Order of two Bloch levels at k = (1/2, 1/2, 0) in a base-centred orthorhombic lattice with space group C222

A particle in the infinite continuum has H = −∇² + V, with

V = −0.5 C₁ + 0.3 C₂ − 0.3 C₃
C₁ = cos z
C₂ = sin x sin y sin z
C₃ = cos x cos y cos 2z

The coordinates are the phases bᵢ·r of the conventional cell's reciprocal basis, so ∇² = ∂x² + 1.5∂y² + 0.5∂z², with energies in units of ħ²b₁²/2m. Reciprocal vectors G = (h, j, l) have integer entries with h + j even, and |G|² = h² + 1.5j² + 0.5l².

At Bloch vector k = (1/2, 1/2, 0), sector A is even under (x, y, z) → (−x, −y, z). Sector B is odd under (−x, −y, z). Bound their lowest levels, E_A and E_B, and Δ = E_B − E_A.

Bounds are rounded outwards (lower ones down, upper ones up). Percentages and bounds on Δ come from the printed numbers.

Term by term V ≥ −(0.5×1 + 0.3×1 + 0.3×1) = −1.1, and subdividing the cell proves V ≥ v = −0.801.

Sector A has symmetrized waves of kinetic energy 0.625, 1.125, 1.125, …, of which 21 are needed.

function | kinetic energy t | mean square
f₁ = cos(x/2 + y/2) | 0.625 | 1/2
f₂ = cos(x/2 + y/2) cos z | 1.125 | 1/4
f₃ = cos(x/2 + y/2) sin z | 1.125 | 1/4
f₄ = cos(x/2 + y/2) cos 2z | 2.625 | 1/4
f₅ = cos(x/2 + y/2) sin 2z | 2.625 | 1/4
f₆ = cos(3x/2 − y/2) cos z | 3.125 | 1/4
f₇ = cos(3x/2 − y/2) sin z | 3.125 | 1/4
f₈ = cos(x/2 − 3y/2) cos z | 4.125 | 1/4
f₉ = cos(x/2 − 3y/2) sin z | 4.125 | 1/4
f₁₀ = cos(3x/2 − y/2) cos 2z | 4.625 | 1/4
f₁₁ = cos(3x/2 − y/2) sin 2z | 4.625 | 1/4
f₁₂ = cos(x/2 + y/2) cos 3z | 5.125 | 1/4
f₁₃ = cos(x/2 − 3y/2) cos 2z | 5.625 | 1/4
f₁₄ = cos(x/2 − 3y/2) sin 2z | 5.625 | 1/4
f₁₅ = cos(3x/2 + 3y/2) cos z | 6.125 | 1/4
f₁₆ = cos(3x/2 + 3y/2) sin z | 6.125 | 1/4
f₁₇ = cos(3x/2 − y/2) cos 3z | 7.125 | 1/4
f₁₈ = cos(3x/2 + 3y/2) cos 2z | 7.625 | 1/4
f₁₉ = cos(3x/2 + 3y/2) sin 2z | 7.625 | 1/4
f₂₀ = cos(x/2 − 3y/2) cos 3z | 8.125 | 1/4
f₂₁ = cos(3x/2 + 3y/2) cos 3z | 10.125 | 1/4

C₁f₁ = f₂
C₂f₁ = −(1/4) f₃ + (1/4) f₇ + (1/4) f₉ − (1/4) f₁₆
C₃f₁ = (1/4) f₄ + (1/4) f₁₀ + (1/4) f₁₃ + (1/4) f₁₈
Vf₁ = −0.5 f₂ − 0.075 f₃ − 0.075 f₄ + 0.075 f₇ + 0.075 f₉ − 0.075 f₁₀ − 0.075 f₁₃ − 0.075 f₁₆ − 0.075 f₁₈
C₁f₂ = (1/2) f₁ + (1/2) f₄
C₂f₂ = −(1/8) f₅ + (1/8) f₁₁ + (1/8) f₁₄ − (1/8) f₁₉
C₃f₂ = (1/8) f₂ + (1/8) f₆ + (1/8) f₈ + (1/8) f₁₂ + (1/8) f₁₅ + (1/8) f₁₇ + (1/8) f₂₀ + (1/8) f₂₁
Vf₂ = −0.25 f₁ − 0.0375 f₂ − 0.25 f₄ − 0.0375 f₅ − 0.0375 f₆ − 0.0375 f₈ + 0.0375 f₁₁ − 0.0375 f₁₂ + 0.0375 f₁₄ − 0.0375 f₁₅ − 0.0375 f₁₇ − 0.0375 f₁₉ − 0.0375 f₂₀ − 0.0375 f₂₁

So f₁ has energy θ = 0.625, and squared couplings (after normalization) w₂ = 0.5²/2 = 0.125, w₃ = 0.075²/2 = 0.0028125, w₄ = 0.075²/2 = 0.0028125, w₇ = 0.075²/2 = 0.0028125, w₉ = 0.075²/2 = 0.0028125, w₁₀ = 0.075²/2 = 0.0028125, w₁₃ = 0.075²/2 = 0.0028125, w₁₆ = 0.075²/2 = 0.0028125 and w₁₈ = 0.075²/2 = 0.0028125. Orthogonal to f₁ and f₂, H ≥ t + v ≥ 1.125 − 0.801 = 0.324. So E = 0.303 is a lower bound if the Schur complement of H − E on f₁ and f₂ is nonnegative. Each other function lowers that by at most the product of its couplings over t + v − E, which leaves 1/2 × [[a, b], [b, c]], with
a = 0.322 − 0.0028125/0.021 − 0.0028125/1.521 − 0.0028125/2.021 − 0.0028125/3.021 − 0.0028125/3.521 − 0.0028125/4.521 − 0.0028125/5.021 − 0.0028125/6.521 ≥ 0.1814
c = 0.39225 − (409/12800)/1.521 − (9/12800)/2.021 − (9/12800)/3.021 − (9/12800)/3.521 − (9/12800)/4.021 − (9/12800)/4.521 − (9/12800)/5.021 − (9/12800)/6.021 − (9/12800)/6.521 − (9/12800)/7.021 − (9/12800)/9.021 ≥ 0.3695
|b| = |−0.25 − 0.009375/1.521| ≤ 0.2562
As a > 0 and ac ≥ b², E_A ≥ 0.303. From above, f₁ + u f₂ has energy (0.625 − 0.5 u + 0.54375 u²)/(1 + 0.5 u²), and u = 0.76 gives E_A ≤ 0.434.

Sector B starts at t = 0.625, 1.125, 1.125, …, of which 21 are needed.

function | t | mean square
g₁ = sin(x/2 + y/2) | 0.625 | 1/2
g₂ = sin(x/2 + y/2) sin z | 1.125 | 1/4
g₃ = sin(x/2 + y/2) cos z | 1.125 | 1/4
g₄ = sin(x/2 + y/2) sin 2z | 2.625 | 1/4
g₅ = sin(x/2 + y/2) cos 2z | 2.625 | 1/4
g₆ = sin(3x/2 − y/2) sin z | 3.125 | 1/4
g₇ = sin(3x/2 − y/2) cos z | 3.125 | 1/4
g₈ = sin(x/2 − 3y/2) sin z | 4.125 | 1/4
g₉ = sin(x/2 − 3y/2) cos z | 4.125 | 1/4
g₁₀ = sin(3x/2 − y/2) sin 2z | 4.625 | 1/4
g₁₁ = sin(3x/2 − y/2) cos 2z | 4.625 | 1/4
g₁₂ = sin(x/2 + y/2) cos 3z | 5.125 | 1/4
g₁₃ = sin(x/2 − 3y/2) sin 2z | 5.625 | 1/4
g₁₄ = sin(x/2 − 3y/2) cos 2z | 5.625 | 1/4
g₁₅ = sin(3x/2 + 3y/2) sin z | 6.125 | 1/4
g₁₆ = sin(3x/2 + 3y/2) cos z | 6.125 | 1/4
g₁₇ = sin(3x/2 − y/2) cos 3z | 7.125 | 1/4
g₁₈ = sin(3x/2 + 3y/2) sin 2z | 7.625 | 1/4
g₁₉ = sin(3x/2 + 3y/2) cos 2z | 7.625 | 1/4
g₂₀ = sin(x/2 − 3y/2) cos 3z | 8.125 | 1/4
g₂₁ = sin(3x/2 + 3y/2) cos 3z | 10.125 | 1/4

C₁g₁ = g₃
C₂g₁ = (1/4) g₂ + (1/4) g₆ − (1/4) g₈ − (1/4) g₁₅
C₃g₁ = −(1/4) g₅ + (1/4) g₁₁ − (1/4) g₁₄ + (1/4) g₁₉
Vg₁ = 0.075 g₂ − 0.5 g₃ + 0.075 g₅ + 0.075 g₆ − 0.075 g₈ − 0.075 g₁₁ + 0.075 g₁₄ − 0.075 g₁₅ − 0.075 g₁₉
C₁g₃ = (1/2) g₁ + (1/2) g₅
C₂g₃ = (1/8) g₄ + (1/8) g₁₀ − (1/8) g₁₃ − (1/8) g₁₈
C₃g₃ = −(1/8) g₃ + (1/8) g₇ − (1/8) g₉ − (1/8) g₁₂ + (1/8) g₁₆ + (1/8) g₁₇ − (1/8) g₂₀ + (1/8) g₂₁
Vg₃ = −0.25 g₁ + 0.0375 g₃ + 0.0375 g₄ − 0.25 g₅ − 0.0375 g₇ + 0.0375 g₉ + 0.0375 g₁₀ + 0.0375 g₁₂ − 0.0375 g₁₃ − 0.0375 g₁₆ − 0.0375 g₁₇ − 0.0375 g₁₈ + 0.0375 g₂₀ − 0.0375 g₂₁

Here θ = 0.625, and w₂ = 0.075²/2 = 0.0028125, w₃ = 0.5²/2 = 0.125, w₅ = 0.075²/2 = 0.0028125, w₆ = 0.075²/2 = 0.0028125, w₈ = 0.075²/2 = 0.0028125, w₁₁ = 0.075²/2 = 0.0028125, w₁₄ = 0.075²/2 = 0.0028125, w₁₅ = 0.075²/2 = 0.0028125 and w₁₉ = 0.075²/2 = 0.0028125. Keeping g₁ and g₃, with E = 0.306 below 1.125 − 0.801:
a = 0.319 − 0.0028125/0.018 − 0.0028125/1.518 − 0.0028125/2.018 − 0.0028125/3.018 − 0.0028125/3.518 − 0.0028125/4.518 − 0.0028125/5.018 − 0.0028125/6.518 ≥ 0.1561
c = 0.42825 − (409/12800)/1.518 − (9/12800)/2.018 − (9/12800)/3.018 − (9/12800)/3.518 − (9/12800)/4.018 − (9/12800)/4.518 − (9/12800)/5.018 − (9/12800)/6.018 − (9/12800)/6.518 − (9/12800)/7.018 − (9/12800)/9.018 ≥ 0.4055
|b| = |−0.25 + 0.009375/1.518| ≤ 0.2439
As a > 0 and ac ≥ b², E_B ≥ 0.306. From above, g₁ + u g₃ has energy (0.625 − 0.5 u + 0.58125 u²)/(1 + 0.5 u²), and u = 0.7 gives E_B ≤ 0.450.

So far −0.128 ≤ Δ ≤ 0.147, which leaves the order open. Now let P project on a sector's n functions of least kinetic energy, listed above or not. Ritz's upper bound ignores the rest. Schur's lower bound keeps the couplings to them, but lowers V to −0.801 among them. Aronszajn's lowers W = V + 0.801 ≥ 0 to WP(PWP)⁻¹PW, and also bounds the second level, which Temple's inequality needs.

sector | n | Ritz (upper) | Schur | Aronszajn | Temple | (upper − best lower)/splitting | time
A | 1 | 0.63 | 0.08 | 0.18 | no bound | 1719% | 4 ms
A | 3 | 0.431 | 0.405 | 0.408 | 0.362 | 88% | 4 ms
A | 8 | 0.4172 | 0.4135 | 0.4136 | 0.3956 | 14% | 4 ms
A | 18 | 0.41495 | 0.41397 | 0.41398 | 0.40679 | 3.7% | 5 ms
A | 41 | 0.4140725 | 0.4140673 | 0.4140674 | 0.4139933 | 0.019% | 9 ms
A | 93 | 0.41406777 | 0.41406771 | 0.41406771 | 0.41406660 | 0.00023% | 23 ms
B | 1 | 0.63 | 0.08 | 0.18 | no bound | 1719% | 4 ms
B | 3 | 0.4462 | 0.4380 | 0.4384 | 0.4094 | 30% | 4 ms
B | 8 | 0.4430 | 0.4398 | 0.4398 | 0.4205 | 12% | 5 ms
B | 18 | 0.4413 | 0.4401 | 0.4401 | 0.4305 | 4.6% | 6 ms
B | 41 | 0.4402525 | 0.4402511 | 0.4402511 | 0.4402263 | 0.0053% | 10 ms
B | 93 | 0.44025125 | 0.44025120 | 0.44025120 | 0.44025006 | 0.00019% | 26 ms

Hence 0.02618343 ≤ Δ ≤ 0.02618354, and A is lower. Among all the levels at this k (uncertified), E_A is band 1 and E_B is band 2.

First-order perturbation theory gives Δ = 0, missing the splitting. Second order gives 0.625 − 0.1278125/0.5 − 0.0028125/2 − 0.0028125/2.5 − 0.0028125/3.5 − 0.0028125/4 − 0.0028125/5 − 0.0028125/5.5 − 0.0028125/7 ≈ 0.3639 for A, which is provably too low, by about 192% of |Δ|. For B it gives 0.625 − 0.1278125/0.5 − 0.0028125/2 − 0.0028125/2.5 − 0.0028125/3.5 − 0.0028125/4 − 0.0028125/5 − 0.0028125/5.5 − 0.0028125/7 ≈ 0.3639, which is provably too low, by about 292% of |Δ|.

Against E_B ≈ 0.440251, at n = 8 the Ritz value, 0.442992, is 0.002741 too high and the Schur bound, 0.439805, is 0.000446 too low. The omitted part of the state has mean kinetic energy 5.2 and mean potential −0.18 (uncertified), where the bound assumes −0.801. Giving every omitted function the least of their kinetic energies, 3.625, makes the Schur bound 0.437344, which multiplies its error by 6.5. Using the floor −1.1 instead makes the Schur bound 0.439537, which multiplies its error by 1.6.